Weighted clusters for the spin-1/2 Heisenberg model on a 1/4-depleted honeycomb lattice, J = (0.8, 1, 0.3)

Spins 1/2 sit on an infinite honeycomb lattice with 1/4 of its sites removed. Its 2D cell has six sites (A1, A2, B1 to B4), and B4(−1,0) is B4 shifted by (−1,0) cells. Each cell's seven bonds form three symmetry classes:
class 1, J₁ = 0.8: A1–A2 (making dimers)
class 2, J₂ = 1: B1–B2, B3–B4(−1,0) (making dimers)
class 3, J₃ = 0.3: A1–B1, A1–B4, A2–B2(−1,1), A2–B3 (making three-site paths)
H = Σ J Sᵢ·Sⱼ counts each bond once, with ħ = 1. Bound the ground-state energy per site, e.

Bounds are rounded outwards (lower ones down, upper ones up). Gaps and percentages come from the printed numbers.

Let c₁, c₂, c₃ be the means of ⟨S·S⟩ over each class. Then e = (2/15)c₁ + (1/3)c₂ + 0.2 c₃. Adding angular momenta shows c₂ ≥ −3/4 on a bond, c₁ + c₃ ≥ −1 on a two-arm star (A1, A2, B1) and c₂ + c₃ ≥ −1 on a two-arm star (B1, A1, B2). Multiplying by 4/15, 2/15 and 1/15 and summing gives e ≥ −0.4000.

Any state bounds e from above. These repeat a unit along the given cell vectors, perhaps with commuting or disjoint gates on top, so that interval arithmetic can evaluate them on the infinite lattice.
optimized unit | repeated by | e ≤
six unentangled spins | (1,0) (0,1) | −0.1666
six spins with 7 commuting gates exp(−iθSᶻSᶻ), one a bond, in local axes | (1,0) (0,1) | −0.35 + 10⁻⁶
one 12-site cluster | (2,−1) (0,1) | −0.3542
one 12-site cluster joined by three 4-site gates | (1,0) (1,−2) | −0.3559

For Anderson's cluster bound, spread one cell's total couplings, 0.8 for c₁, 2 for c₂ and 1.2 for c₃, over the matching terms in a cluster, to make an operator W. Averaged over its symmetry copies, ⟨W⟩ = 6e in the ground state, so e ≥ λ/6 for its lowest eigenvalue λ. The weights can be tuned, and other terms added with weights that cancel over equivalent places, since neither changes that average. These are six of 47 clusters tried with tuned weights, each the best trade-off of bound and simplicity in its size range, except III, picked as a weaker contrast:
I, B1 with its two neighbours and three further sites: B1, A1, B2, A2, B4, A2(1,−1)
II, a class-3 bond with its three neighbours and three further sites: A1, B1, A2, B2, B4, B3, A2(1,−1), B4(−1,0)
III, a class-1 bond with its four neighbours and four further sites: A1, A2, B1, B3, B4, B2(−1,1), B2, B3(1,0), B4(−1,0), B1(−1,1)
IV, a class-3 bond with its three neighbours and six further sites: A1, B1, A2, B2, B4, B3, B3(1,0), A2(1,−1), B2(−1,1), B4(−1,0), B1(−1,1)
V, A1 with its three neighbours and eight further sites: A1, A2, B1, B4, B2, B3(1,0), B3, B2(−1,1), A2(1,0), A2(1,−1), B4(−1,0), B1(−1,1)
VI, a class-1 bond with its four neighbours and eight further sites: A1, A2, B1, B3, B4, B2(−1,1), B2, B3(1,0), B4(−1,0), B1(−1,1), A1(−1,0), A2(1,0), A1(−1,1), A2(1,−1)

The table has certified lower bounds on e, with the number of free weights in brackets. The gap is from a row's best bound to the best trial state's energy, relative to that energy's magnitude, 0.3559.
cluster | sites | bonds by class | equal weights | tuned weights | added pair terms | added four-site terms | gap | seconds
I | 6 | 1+1+3 | −0.3630 | −0.3595 (2) | −0.3595 (4) | −0.3594 (5) | 0.98% | <0.1
II | 8 | 1+2+4 | −0.3615 | −0.3584 (4) | −0.3583 (10) | −0.3582 (29) | 0.65% | 0.2
III | 10 | 1+4+4 | −0.3599 | none free | none free | none free | 1.1% | <0.1
IV | 11 | 1+4+5 | −0.3607 | −0.3573 (7) | −0.3572 (32) | not run | 0.37% | 1
V | 12 | 1+4+6 | −0.3604 | −0.3571 (3) | −0.3571 (12) | not run | 0.34% | 0.5
VI | 14 | 1+4+8 | −0.3591 | −0.3571 (1) | −0.3571 (2) | not run | 0.34% | 0.7
On V, tuned weights close 73% of the gap from −0.3604 and added pair terms none. The 8 sites of II beat the 10 of III by 0.0017.

Number the sites of IV from 1 to 11. Each row's terms share its weight evenly.
for | terms | equal weight | mean in a ground state of that W | tuned weight
c₁ | 1–3 | 0.8 | −0.718 | 0.8
c₂ | 2–4 | 0.5 | −0.678 | 1.83
c₂ | 5–7 | 0.5 | −0.742 | 0.06
c₂ | 6–10 | 0.5 | −0.742 | 0.06
c₂ | 9–11 | 0.5 | −0.742 | 0.05
c₃ | 1–2 | 0.24 | −0.088 | 0.46
c₃ | 1–5 | 0.24 | −0.081 | 0.14
c₃ | 3–6 | 0.24 | −0.081 | 0.14
c₃ | 3–9 | 0.24 | −0.081 | 0.14
c₃ | 4–8 | 0.24 | −0.245 | 0.32
Equal weights let c₃ be −0.245 on 4–8 but −0.081 on the equivalent 1–5. Tuning gives these two terms the weights 0.32 and 0.14, and both means become −0.080 in a mixture of the tuned W's lowest states. For total Sᶻ = 1/2, 3/2, 5/2, 7/2, 9/2, W's lowest levels are −2.1436, −2.0964, −2.0394, −1.9677, −1.0543, and no other sector goes below the least of them. With these rounded weights, interval Cholesky factorization proves W ≥ −2.1437, so e ≥ −0.3573.

The best lower bound is the table's entry for V with tuned weights, whose certificate isn't printed. So −0.3571 ≤ e ≤ −0.3559. Quantum Monte Carlo on 864 sites at temperature 1/40 gives an uncertified −0.3567 ± 0.0001.

Retuning cluster V, without added terms, at other values of J₃ gives these bounds, beside its uncertified means:
J₃ | e ≥ | c₁ | c₂ | c₃
−0.3 | −0.3559 | −0.73 | −0.74 | 0.06
−0.1 | −0.3507 | −0.75 | −0.75 | 0.02
0.1 | −0.3508 | −0.75 | −0.75 | −0.02
0.5 | −0.3726 | −0.65 | −0.70 | −0.16
0.7 | −0.4028 | −0.48 | −0.61 | −0.29
1.1 | −0.5050 | −0.22 | −0.46 | −0.44
Used as a trial state at another J₃, the original ground state has energy e + ((2/3)c₃)(J₃ − 0.3), which can't be below that row's bound. Since e ≤ −0.3559, J₃ = 0.5 gives c₃ ≥ (−0.3726 + 0.3559)/(2/15) ≥ −0.126 and J₃ = 0.1 gives c₃ ≤ (−0.3508 + 0.3559)/(−2/15) ≤ −0.038.